Moment hierarchy for the spin-1/2 Heisenberg model on a 1/4-depleted body-centred cubic lattice, J = (1, 1)

Spins 1/2 sit on an infinite body-centred cubic lattice with 1/4 of its sites removed. Its 3D cell has three sites (A1, A2, B), and A2(1,0,0) is A2 shifted by (1,0,0) cells. Each cell's eight bonds form two symmetry classes:
class 1, J₁ = 1: A1–A2, A1–A2(1,0,0), A1–A2(0,−1,0), A1–A2(1,−1,0) (making sheets)
class 2, J₂ = 1: A1–B(0,0,1), A1–B(1,0,1), A2–B, A2–B(1,0,0) (making one-dimensional strands)
H = Σ J Sᵢ·Sⱼ counts each bond once, with ħ = 1. Bound the ground-state energy per site, e.

Bounds and proved ranges are rounded outwards (lower ends down, upper ends up), and a tiny safety margin can shift even round values. Gaps and percentages come from the printed numbers.

Let c₁, c₂ be the means of ⟨S·S⟩ over each class. Then e = (4/3)c₁ + (4/3)c₂. Squares give a first bound. Their four-spin terms cancel by S×S = iS, and an unbonded pair is given its extreme S·S.
Let S be A1's spin, and L₁ the sum over A2, A2(1,0,0), A2(0,−1,0), A2(1,−1,0) and L₂ the sum over B(0,0,1), B(1,0,1). For U = −3.3 S − 0.4 L₁ − 0.5 L₂ + iS×(0.7 L₁ + L₂) and V = 1.7 + S·(0.7 L₁ + L₂),
  0 ≤ U†·U + V² = 11.0575 + 8.59 S·L₁ + 11.3 S·L₂ + 0.5275 L₁² + 1.45 L₁·L₂ + L₂².
On average S·L₁ = 4c₁, S·L₂ = 2c₂, L₁² ≤ 6, L₁·L₂ ≤ 2 and L₂² ≤ 2, so 34.36 c₁ + 22.6 c₂ ≥ −19.1225.
Let S be B's spin, and L₂ the sum over A1(0,0,−1), A1(−1,0,−1), A2, A2(−1,0,0). For U = −3S − 0.5 L₂ + iS×L₂ and V = 1.5 + S·L₂,
  0 ≤ U†·U + V² = 9 + 10S·L₂ + L₂².
On average S·L₂ = 4c₂ and L₂² ≤ 6, so 40c₂ ≥ −15.
Multiplying by 0.0388 and 0.01141 and adding gives e ≥ −0.91311 + R, with the remainder R = 0.00017 c₁ + 0.00006 c₂ (rounded away from zero). Since c₁ ≥ −3/4 and c₂ ≥ −3/4, R ≥ −0.00018. So e ≥ −0.9133.

Any state bounds e from above. These repeat a unit along the given cell vectors, perhaps with commuting or disjoint gates on top, so that interval arithmetic can evaluate them on the infinite lattice.
optimized unit | repeated by | e ≤
six unentangled spins | (1,0,0) (1,−1,−2) (0,1,0) | −0.6666
six spins with 16 commuting gates exp(−iθSᶻSᶻ), one a bond, in local axes | (1,0,0) (1,−1,−2) (0,1,0) | −0.7998
one 15-site and one 9-site cluster | (2,1,0) (2,−1,0) (1,−1,−2) | −0.7487
one 14-site and one 10-site cluster joined by five 4-site and one 3-site gate | (2,0,0) (1,−1,−2) (0,2,0) | −0.7929

The matrix ⟨P†Q⟩ over any list of operators is positive semidefinite in every state. A ground state averaged over symmetries keeps its energy, so entries can be equated under translations and 8 point operations, and many vanish or coincide by spin symmetries and time reversal. Optimizing over the remaining entries, or moments, is a semidefinite program, whose dual certificate is verified in interval arithmetic. Lists are centred on A1 and B, with 1 included, and reach is the sum of an operator's sites' distances from the centre, in bonds. For example, with A1, A2, B(0,0,1) as sites 0 to 2, the matrix's real part, summed over components, includes
P \ Q | S₀ | S₁ | S₂ | iS₀×S₁ | iS₀×S₂
S₀ | 3/4 | c₁ | c₂ | −c₁ | −c₂
S₁ | c₁ | 3/4 | ⟨S₁·S₂⟩ | c₁ | 0
S₂ | c₂ | ⟨S₁·S₂⟩ | 3/4 | 0 | c₂
iS₀×S₁ | −c₁ | c₁ | 0 | 3/8 − (1/2)c₁ | (1/2)⟨S₁·S₂⟩
iS₀×S₂ | −c₂ | 0 | c₂ | (1/2)⟨S₁·S₂⟩ | 3/8 − (1/2)c₂

rung | operators added (how many at each centre) | moments | e ≥ | relative gap to −0.7998 | uncertified c₁, c₂ | seconds
1 | Sᵢ to reach 1 (7+5) | 10 | −2.0001 | 150% | −0.75, −0.75 | <0.1
2 | Sᵢ to reach 3 (62+55) | 125 | −2.0001 | 150% | −0.75, −0.75 | <0.1
3 | Sᵢ·Sⱼ on bonds to reach 3 (32+24) | 205 | −1.2836 | 60% | −0.46, −0.50 | 0.1
4 | Sᵢ×Sⱼ on bonds to reach 3 (32+24) | 362 | −0.8692 | 8.7% | −0.31, −0.34 | 0.3
5 | rank-2 SᵢSⱼ on bonds to reach 3 (32+24) | 362 | −0.8692 | 8.7% | −0.31, −0.34 | 0.4
6 | products of spins two steps apart to reach 2 (96+60) | 951 | −0.8494 | 6.2% | −0.30, −0.34 | 2
7 | three-spin products to reach 2 (60+24) | 1184 | −0.8489 | 6.1% | −0.30, −0.34 | 3
8 | Sᵢ to reach 4 (129+115); Sᵢ×Sⱼ on bonds to reach 5 (96+84); three-spin products to reach 3 (164+104) | 4374 | −0.8390 | 4.9% | −0.29, −0.33 | 57
Rank 2 is the symmetric traceless part of the tensor product, and pairs two steps apart get all three products. Three-spin products live on connected triples, as Sᵢ(Sⱼ·Sₖ) and Sᵢ·(Sⱼ×Sₖ). The levels of a three-arm star require c₁ + 2c₂ ≥ −1.25, but rungs 1, 2 and 3 have −2.25, −2.25 and −1.46. Rung 4 has −0.99.

Starting from rung 7's −0.8489, each group of operators is either dropped or extended by one shell, and the extensions' gains were used to choose rung 8:
operators | e ≥ if dropped | next reach (how many) | moments | e ≥ if extended
Sᵢ | −0.8710 | 4 (129+115) | 2239 | −0.8452
Sᵢ·Sⱼ on bonds | −0.8494 | 5 (96+84) | 1795 | −0.8489
Sᵢ×Sⱼ on bonds | −0.8617 | 5 (96+84) | 2404 | −0.8451
rank-2 SᵢSⱼ on bonds | −0.8489 | 5 (96+84) | 3015 | −0.8489
products of spins two steps apart | −0.8622 | not run | – | –
three-spin products | −0.8494 | 3 (164+104) | 1770 | −0.8478
Dropping Sᵢ costs most, 0.0221 or 45% of that rung's gap. Adding Sᵢ·Sⱼ on bonds gained 0.7165 at first, but only 0.0005 of that is lost by dropping them now.

Rung 8 raises the −0.9133 worked out above to −0.8390, with a separate certificate that isn't printed. So −0.8390 ≤ e ≤ −0.7998, which is 0.1332 to 0.1724 below the unentangled state's −0.6666. Quantum Monte Carlo on 1080 sites at temperature 1/40 gives an uncertified −0.8182 ± 0.0002, 53% of the way from the lower bound to the upper. Minimizing and maximizing a mean under rung 7 and e ≤ −0.7998 bounds it too.
symmetry-averaged mean | rung 8, uncertified | best trial state | proved range
c₁ | −0.295 | −0.286 | −0.336 to −0.231
c₂ | −0.335 | −0.313 | −0.369 to −0.264
S·S on A1–A1(1,0,0) (2 steps) | 0.220 | not run | ≥ 0.112
S·S on A1–B(1,0,0) (2 steps) | 0.213 | not run | ≥ 0.109
S·S on A1–A1(0,0,1) (3 steps) | −0.198 | not run | −0.295 to 0.001
S·S on A1–A2(−1,0,0) (3 steps) | −0.198 | not run | −0.332 to 0.012
S·S on A1–A2(1,−1,−1) (4 steps) | 0.198 | not run | not run

At other values of J₂, rung 7 and a state with commuting gates, its repeating unit and angles chosen afresh for each row, give these bounds, beside the rung's uncertified means:
J₂ | e ≥ | e ≤ | relative gap | c₁ | c₂ | S·S on A1–A1(1,0,0)
0.25 | −0.5356 | −0.5065 | 5.7% | −0.34 | −0.26 | 0.22
0.5 | −0.6317 | −0.5983 | 5.6% | −0.32 | −0.31 | 0.22
0.75 | −0.7377 | −0.6969 | 5.9% | −0.31 | −0.33 | 0.22
1.25 | −0.9635 | −0.9055 | 6.4% | −0.29 | −0.35 | 0.22
1.5 | −1.0801 | −1.0132 | 6.6% | −0.28 | −0.35 | 0.22
2 | −1.3170 | −1.2326 | 6.8% | −0.27 | −0.36 | 0.22